Ground-state bootstrap of an anharmonic well in a magnetic field

A spinless particle of unit mass and charge moves in ℝ², with ħ = 1, in a uniform field B = 0.5 across the plane. H = ½(p − A)² + V, with A = ½B(−y, x) and
  V = x² + 0.1x⁴ + y⁴ − 0.1x²y² − xy².
Bound the ground energy E₀ on both sides.

Bounds, including those on V and trial energies, are rounded outwards (lower ones down, upper ones up). Widths and growth factors come from the printed numbers, and keep two significant digits.

Expanded,
  H = 0.5p_x² + 0.5p_y² − 0.25xp_y + 0.25yp_x + 0.1x⁴ − 0.1x²y² + y⁴ − xy² + 1.03125x² + 0.03125y².
Means are averaged over the symmetry y → −y with complex conjugation. The equations of motion are
  i[H, x] = p_x + 0.25y
  i[H, y] = p_y − 0.25x
  i[H, p_x] = 0.25p_y − 0.4x³ + 0.2xy² + y² − 2.0625x
  i[H, p_y] = −0.25p_x + 0.2x²y − 4y³ + 2xy − 0.0625y
and stationarity gives
  O = y: ⟨p_y⟩ − 0.25⟨x⟩ = 0
  O = p_x: (20⟨p_y⟩ − 32⟨x³⟩ + 16⟨xy²⟩ + 80⟨y²⟩ − 165⟨x⟩)/80 = 0
  O = xy: ⟨xp_y⟩ + ⟨yp_x⟩ − 0.25⟨x²⟩ + 0.25⟨y²⟩ = 0
  O = xp_x: (80⟨p_x²⟩ + 20⟨xp_y⟩ + 20⟨yp_x⟩ − 32⟨x⁴⟩ + 16⟨x²y²⟩ + 80⟨xy²⟩ − 165⟨x²⟩)/80 = 0
  O = yp_y: (80⟨p_y²⟩ − 20⟨xp_y⟩ − 20⟨yp_x⟩ + 16⟨x²y²⟩ − 320⟨y⁴⟩ + 160⟨xy²⟩ − 5⟨y²⟩)/80 = 0
No operator lowers the ground energy, so ⟨O†[H, O]⟩ ≥ 0:
  O = x − iy: −⟨xp_y⟩ + ⟨yp_x⟩ + 0.25⟨x²⟩ + 0.25⟨y²⟩ + 1 ≥ 0
  O = p_x + ip_y: (−20⟨p_x²⟩ − 20⟨p_y²⟩ + 32⟨x³p_y⟩ + 16⟨x²yp_x⟩ − 16⟨xy²p_y⟩ − 320⟨y³p_x⟩ + 160⟨xyp_x⟩ − 80⟨y²p_y⟩ + 165⟨xp_y⟩ − 5⟨yp_x⟩ + 40⟨x²⟩ + 472⟨y²⟩ − 80⟨x⟩ + 85)/80 ≥ 0
  O = p_x − ip_y: (20⟨p_x²⟩ + 20⟨p_y²⟩ − 32⟨x³p_y⟩ − 16⟨x²yp_x⟩ + 16⟨xy²p_y⟩ + 320⟨y³p_x⟩ − 160⟨xyp_x⟩ + 80⟨y²p_y⟩ − 165⟨xp_y⟩ + 5⟨yp_x⟩ + 40⟨x²⟩ + 472⟨y²⟩ − 80⟨x⟩ + 85)/80 ≥ 0
  O = p_x − ix: (−160⟨p_x²⟩ + 40⟨xp_y⟩ − 40⟨yp_x⟩ − 64⟨x⁴⟩ + 32⟨x²y²⟩ + 160⟨xy²⟩ − 234⟨x²⟩ − 16⟨y²⟩ + 245)/160 ≥ 0
  O = p_y − iy: (−160⟨p_y²⟩ + 40⟨xp_y⟩ − 40⟨yp_x⟩ + 32⟨x²y²⟩ − 640⟨y⁴⟩ + 320⟨xy²⟩ − 16⟨x²⟩ + 950⟨y²⟩ − 160⟨x⟩ + 85)/160 ≥ 0
Products of x and p are Weyl-ordered.

The lowest Landau level and V ≥ −0.001, which a sum of squares proves, give E₀ ≥ 0.249. With mixed moments, H equals 1.14 + v†Gv, where the positive pivots of G's Gaussian elimination show that it is a sum of squares:
  v = (p_y, ip_x, y², x², iy, x, 1), G = [0.5, −0.095, 0, 0, −0.579, −0.125, 0; −0.095, 0.5, −0.351, 0.0252, 0.125, 0.722, 0.013; 0, −0.351, 1, −0.05, −0.011, −0.5, −0.322; 0, 0.0252, −0.05, 0.1, 0.0008, 0, −0.0159; −0.579, 0.125, −0.011, 0.0008, 0.67525, 0.166, 0; −0.125, 0.722, −0.5, 0, 0.166, 1.06305, 0.0252; 0, 0.013, −0.322, −0.0159, 0, 0.0252, 0.161], pivots ≈ 0.50, 0.48, 0.74, 0.097, 0.0043, 0.0066, 0.020
So E₀ ≥ 1.14.

By themselves, squares O†O with O above weight 2 add nothing, since their leading terms can't cancel. They count in the rows that impose both ⟨O†O⟩ ≥ 0 and ⟨O†[H, O]⟩ ≥ 0. The weights are 1 for x and y and 2 for each momentum. The table has the least and greatest ⟨H⟩ that the constraints allow, for all O up to a weight, from exactly checked semidefinite duals. The width between them is relative to E₀ − min V ≈ 1.39.

constraints | free moments | lower | upper | width | seconds
squares only | 16 | 1.16 | none | — | 0.02
both, weight 2 | 13 | 1.16 | 1.80 | 0.46 | 0.03
both, weight 3 | 27 | 1.3882 | 1.412 | 0.017 | 0.09
both, weight 4 | 43 | 1.3904054 | 1.39057 | 1.2×10⁻⁴ | 0.3
both, weight 5 | 70 | 1.39041391 | 1.39041421 | 2.2×10⁻⁷ | 2

A trial state with 46 oscillator states a mode gives E₀ ≤ 1.39041394. With constraints left out at weight 3, each bound's distance from the opposite end of the best interval, [1.39041391, 1.39041394], grows by the factor in brackets:

restriction | lower | upper
momenta appear in no product | 1.3832 (×3.3) | 1.75 (×17)
no O above weight 2 mixes variables | 1.371 (×8.8) | 1.436 (×2.1)
⟨O†[H, O]⟩ ≥ 0 only to weight 2, stationarity kept | 1.16 (×100) | 1.80 (×19)
⟨O†O⟩ only to weight 2 | 1.18 (×95) | 1.76 (×17)

With ⟨H⟩ at most the trial state's energy, the constraints bound other means, beside uncertified values.

mean of | certified at weight 3 | an optimum with squares only
L = xp_y − yp_x | [0.0061, 0.0083] | 0.011
x² + y² | [0.6475, 0.6537] | 0.81
x | [0.1310, 0.1338] | 0.19
x² − y² | [0.0384, 0.0446] | −0.059
(x² + y²)² | [0.818, 0.839] | 0.70

The trial states (x + iy)ᵐ exp(−(x² + y²)/4v) have energies
  m = 0: 0.25/v + 1.0625v + 3.2v² ≤ 1.440 at v = 0.29
  m = 1: 0.5/v − 0.25 + 2.125v + 9.6v² ≤ 2.875 at v = 0.26
At B = 0, weight 3 and a trial state put the ground energy in [1.3685, 1.3709], so the diamagnetic shift is in [0.01951, 0.02192]. In other fields, at weight 3:

B | E₀ | ⟨xp_y − yp_x⟩
0.25 | [1.373, 1.399] | [0.0022, 0.0076]
0.75 | [1.412, 1.435] | [0.0090, 0.0185]
1 | [1.445, 1.467] | [0.011, 0.024]